Freezing one spin at a time: a lower bound for a C₁₃H₁₃ cation with one hexagon in the Hubbard model

The neutral parent is C₁₃H₁₃, with the SMILES [CH2]C(=C)C(=C)C=C1C=CC(=C)C=C1. Its 13 carbons, numbered in that order, have one π orbital each, and the 13 bonds are 1–2–3, 4–5, 6–7–8–9–10–11, 12–13, 2–4, 4–6, 7–13 and 10–12. The Hamiltonian is H = −t Σ hᵢⱼ + U Σ nᵢ↑nᵢ↓, where hᵢⱼ = Σσ (c†ᵢσ cⱼσ + h.c.) hops along a bond. Here t = 1 and U = 4, so energies are in units of t.

We bound E₀, the lowest energy of this finite lattice model with 12 π electrons, from below using only 13×13 matrices.

Bounds are rounded outwards (lower ones down, upper ones up), unless marked “about”. Gaps and percentages come from the printed numbers.

The Hückel levels are ±2.243, ±1.979, ±1.467, ±1, ±0.919, ±0.236 and 0, so 12 free electrons close a shell below a gap of 0.236. Minimizing the one-body part and the interaction separately gives about −15.69. From above, the best determinant found, which breaks spin symmetry with |n↑ − n↓| up to 0.88, gives −6.854 and a matrix-product state of bond dimension 200 gives E₀ ≤ −8.442, a correlation energy of 1.588.

Every multiplet has a state with six electrons of each spin. Write H = H↑ + H↓, where H↑ has the up spins' one-body terms and half of the interaction. The down electrons don't move in H↑ (a Falicov–Kimball model), so its minimum is found by freezing them on six atoms, raising those by 2, and filling the lowest six levels. H↓ has the same minimum. There are 1,716 patterns, in 764 symmetry classes, and all were bounded in interval arithmetic in 0.07 s. These are the lowest eight and the highest two. A bond is cut if just one of its ends holds a frozen electron.

frozen on | equivalent patterns | bonds cut | moving electrons there | energy ≥
{1, 3, 4, 9, 11, 12} | 1 | 10 | 0.85 | −4.9281
{1, 3, 7, 9, 11, 12} | 1 | 10 | 0.85 | −4.9276
{1, 3, 5, 6, 8, 13} | 1 | 9 | 0.89 | −4.8561
{1, 3, 4, 7, 9, 11} | 2 | 11 | 0.90 | −4.8494
{5, 6, 7, 9, 11, 12} | 1 | 9 | 0.86 | −4.7796
{1, 3, 4, 6, 8, 13} | 1 | 9 | 0.86 | −4.7777
{1, 3, 5, 6, 8, 10} | 2 | 10 | 0.94 | −4.7715
{1, 3, 6, 8, 10, 13} | 1 | 11 | 0.90 | −4.7621
{4, 5, 6, 7, 8, 9} | 2 | 3 | 1.14 | −3.6331
{6, 7, 8, 9, 12, 13} | 1 | 3 | 1.18 | −3.6117

With {1, 3, 4, 9, 11, 12} frozen, the filled levels are −1.926, −1.221, −0.966, −0.414, −0.371 and −0.030, and the next is 1.398. Before rounding, the filled levels add up to the table's first energy, so E₀ ≥ 2×(−4.9281) = −9.8562. That closes 80% of the distance from −15.69 to the upper bound and leaves 89% of the correlation energy.

Nothing yet makes the frozen and the moving electrons share one density, as the two spins do at Sᶻ = 0 in any multiplet. Adding Σ wᵢ(nᵢ↑ − nᵢ↓) to H↑ and subtracting it from H↓ leaves H unchanged, and keeps the halves mirror images. A moving electron now pays wᵢ and a frozen one −wᵢ. The table gives mean densities per spin and atom for the pattern above, each rounded on its own, and tuned values of w, with w₁ = 0.

equivalent atoms | frozen | moving | trial state | w
1, 3 | 1 | 0.09 | 0.49 | 0
2 | 0 | 0.76 | 0.49 | 0.19
4 | 1 | 0.22 | 0.46 | 0.19
5 | 0 | 0.89 | 0.47 | 0.02
6 | 0 | 0.77 | 0.43 | 0.07
7 | 0 | 0.48 | 0.43 | 0.19
8, 13 | 0 | 0.75 | 0.46 | 0.14
9, 12 | 1 | 0.17 | 0.46 | 0.13
10 | 0 | 0.75 | 0.45 | 0.2
11 | 1 | 0.09 | 0.45 | 0

lowest patterns now | bonds cut | filled levels' sum ≥ | Σw over the pattern | energy ≥
{2, 5, 6, 9, 11, 12} | 11 | −4.0933 | 0.54 | −4.6333
{1, 3, 4, 7, 9, 11} | 11 | −4.1218 | 0.51 | −4.6318
{1, 3, 4, 6, 8, 13} | 9 | −4.0891 | 0.54 | −4.6291
{1, 3, 4, 7, 8, 12} | 10 | −3.9784 | 0.65 | −4.6284
{1, 3, 4, 9, 11, 12} | 10 | −4.1768 | 0.45 | −4.6268
{2, 5, 6, 8, 11, 13} | 11 | −4.0668 | 0.56 | −4.6268

So E₀ ≥ 2×(−4.6333) = −9.2666, and the gap shrinks by 42%, to 52% of the correlation energy. For other U and electron numbers N the same steps give:

U | N | a lowest pattern at w = 0 | bonds cut | E₀ ≥ | with tuned w | E₀ ≤ (determinant)
−4 | 12 | {2, 5, 6, 8, 10, 13} | 13 | −32.497 | −32.279 | −29.999
0.5 | 12 | {1, 3, 7, 9, 11, 12} | 10 | −14.545 | −14.377 | −14.253
2 | 12 | {1, 3, 7, 9, 11, 12} | 10 | −12.024 | −11.626 | −10.415
8 | 12 | {1, 3, 4, 9, 11, 12} | 10 | −7.542 | −6.975 | −4.227
16 | 12 | {1, 3, 4, 9, 11, 12} | 10 | −5.731 | −5.344 | −2.995
4 | 10 | {1, 3, 5, 9, 11} | 6 | −11.847 | −10.588 | −8.234
4 | 14 | {2, 5, 6, 7, 8, 10, 13} | 10 | −5.857 | −5.267 | −2.854